Handy–Bessis bounds for the potential 1/r inside a hard wall at r = 6 (four dimensions, ℓ = 1)

A particle in four dimensions has H = p² + V(r) inside a hard wall at r = 6, with V = 1/r and ħ = 2m = 1. Its angular momentum is ℓ = 1. Bound the lowest level of this sector, E₀.

Bounds, including derived ones, are rounded outwards (lower ones down, upper ones up). Widths and widening factors come from the printed numbers.

The reduced radial function u obeys −u″ + Uu = Eu, with U = 3.75r⁻² + r⁻¹, and vanishes at the origin like r^(5/2). The lowest state has no node, so μₜ = ∫rᵗ Gu dr, with G = r^(5/2), are the moments of a positive measure. For a test function Gh, (H − E)Gh = GR with
  R = −h″ − 5r⁻¹h′ + (r⁻¹ − E)h.
At E = E₀, ∫GRu dr = −σh(6), where σ = r^(5/2) |u′| at r = 6. Taking h = rᵗ gives
  −Eμₜ + μₜ₋₁ − t(t + 4)μₜ₋₂ + σ·6ᵗ = 0
With μ₀ = 1, in terms of E and μ₁,
  σ = (−1 + 5E + Eμ₁)/11
  μ₋₁ = (1 + 6E − Eμ₁)/11

Their Hankel matrix must be positive, also when weighted by 6r⁻¹ − 1. Where that fails, some h has R > 0 and is not negative at a wall, which the integral above forbids at E₀. At E = 0.97,
  h = −r⁴ + 400r³ − 4300r² + 2700r + 53520
  h′ = −4r³ + 1200r² − 8600r + 2700
  h″ = −12r² + 2400r − 8600
  R = 0.97r⁴ − 389r³ + 4603r² − 15319r + 2385.6 + 40020r⁻¹
R is positive for 0 < r < 6, with minimum 14 at r ≈ 3.68. As h > 0 too, the local energy E + R/h exceeds E, and E₀ > 0.97 (Barta).
At E = 1.0137,
  h = r⁶ − 40r⁵ + 520r⁴ − 2420r³ + 1140r² + 3810r + 49285
  h′ = 6r⁵ − 200r⁴ + 2080r³ − 7260r² + 2280r + 3810
  h″ = 30r⁴ − 800r³ + 6240r² − 14520r + 2280
  R = −1.0137r⁶ + 41.548r⁵ − 627.124r⁴ + 4773.154r³ − 20215.618r² + 48097.803r − 59830.2045 + 30235r⁻¹
R is positive for 0 < r < 6, with minimum 0.88 at r ≈ 3.94. Also h > 0, so E₀ > 1.0137.
At E = 1.03,
  h = r⁴ − 30r³ + 260r² − 630r − 395.6
  h′ = 4r³ − 90r² + 520r − 630
  h″ = 12r² − 180r + 520
  R = −1.03r⁴ + 31.9r³ − 329.8r² + 1538.9r − 3342.532 + 2754.4r⁻¹
R is positive for 0 < r < 6, with minimum 0.40 at r ≈ 4.68. Here h(6) = 0.4, and h changes sign just inside the wall. Kept only where h < 0, so that hR < 0, the test function is a trial state of energy below E, so E₀ < 1.03.
The table has the best bounds found as more moments are used, each with an exactly checked h. Diagonalization guides the search for E. The interval's width is relative to the first excitation energy in this sector, E₁ − E₀ ≈ 1.31.

moments up to | matrix size | E₀ | width | seconds
r² | 2 | ≥ 0.91 | — | 0.03
r⁴ | 3 | [0.982, 1.025] | 0.033 | 0.04
r⁶ | 4 | [1.01393, 1.0156] | 0.0013 | 0.05
r⁸ | 5 | [1.014311, 1.014348] | 2.8×10⁻⁵ | 0.06
r¹⁰ | 6 | [1.01433686, 1.01433743] | 4.4×10⁻⁷ | 0.07
r¹² | 7 | [1.01433703, 1.01433705] | 1.5×10⁻⁸ | 0.08

With moments up to r⁴: leaving out the matrix weighted by 6r⁻¹ − 1 widens the interval to [0.968, 1.12], by a factor of 3.5.

Let E* be the lowest level for ℓ = 2. With test functions r^(7/2) h, and now μₜ = ∫rᵗ r^(7/2) u dr and σ = r^(7/2) |u′| at r = 6,
  R = −h″ − 7r⁻¹h′ + (r⁻¹ − E)h
  −Eμₜ + μₜ₋₁ − t(t + 6)μₜ₋₂ + σ·6ᵗ = 0
  σ = (−1 + 7E + Eμ₁)/13
  μ₋₁ = (1 + 6E − Eμ₁)/13
At E = 1.35,
  h = −r⁴ + 22r³ − 130r² − 39r + 1458.1
  h′ = −4r³ + 66r² − 260r − 39
  h″ = −12r² + 132r − 260
  R = 1.35r⁴ − 30.7r³ + 237.5r² − 671.35r + 72.565 + 1731.1r⁻¹
R is positive for 0 < r < 6, with minimum 0.13 at r ≈ 4.17. Also h > 0, so E* > 1.35.
At E = 1.396,
  h = r⁴ − 21.8r³ + 155r² − 333.6r − 165.55
  h′ = 4r³ − 65.4r² + 310r − 333.6
  h″ = 12r² − 130.8r + 310
  R = −1.396r⁴ + 31.4328r³ − 278.18r² + 1209.3056r − 2582.4922 + 2169.65r⁻¹
R is positive for 0 < r < 6, with minimum 0.059 at r ≈ 4.93. Here h(6) = 0.05, and h changes sign just inside the wall, so E* < 1.396.
Moments up to r¹² put E* in [1.38953651, 1.38953652], and E* − E₀ in [0.37519946, 0.37519949].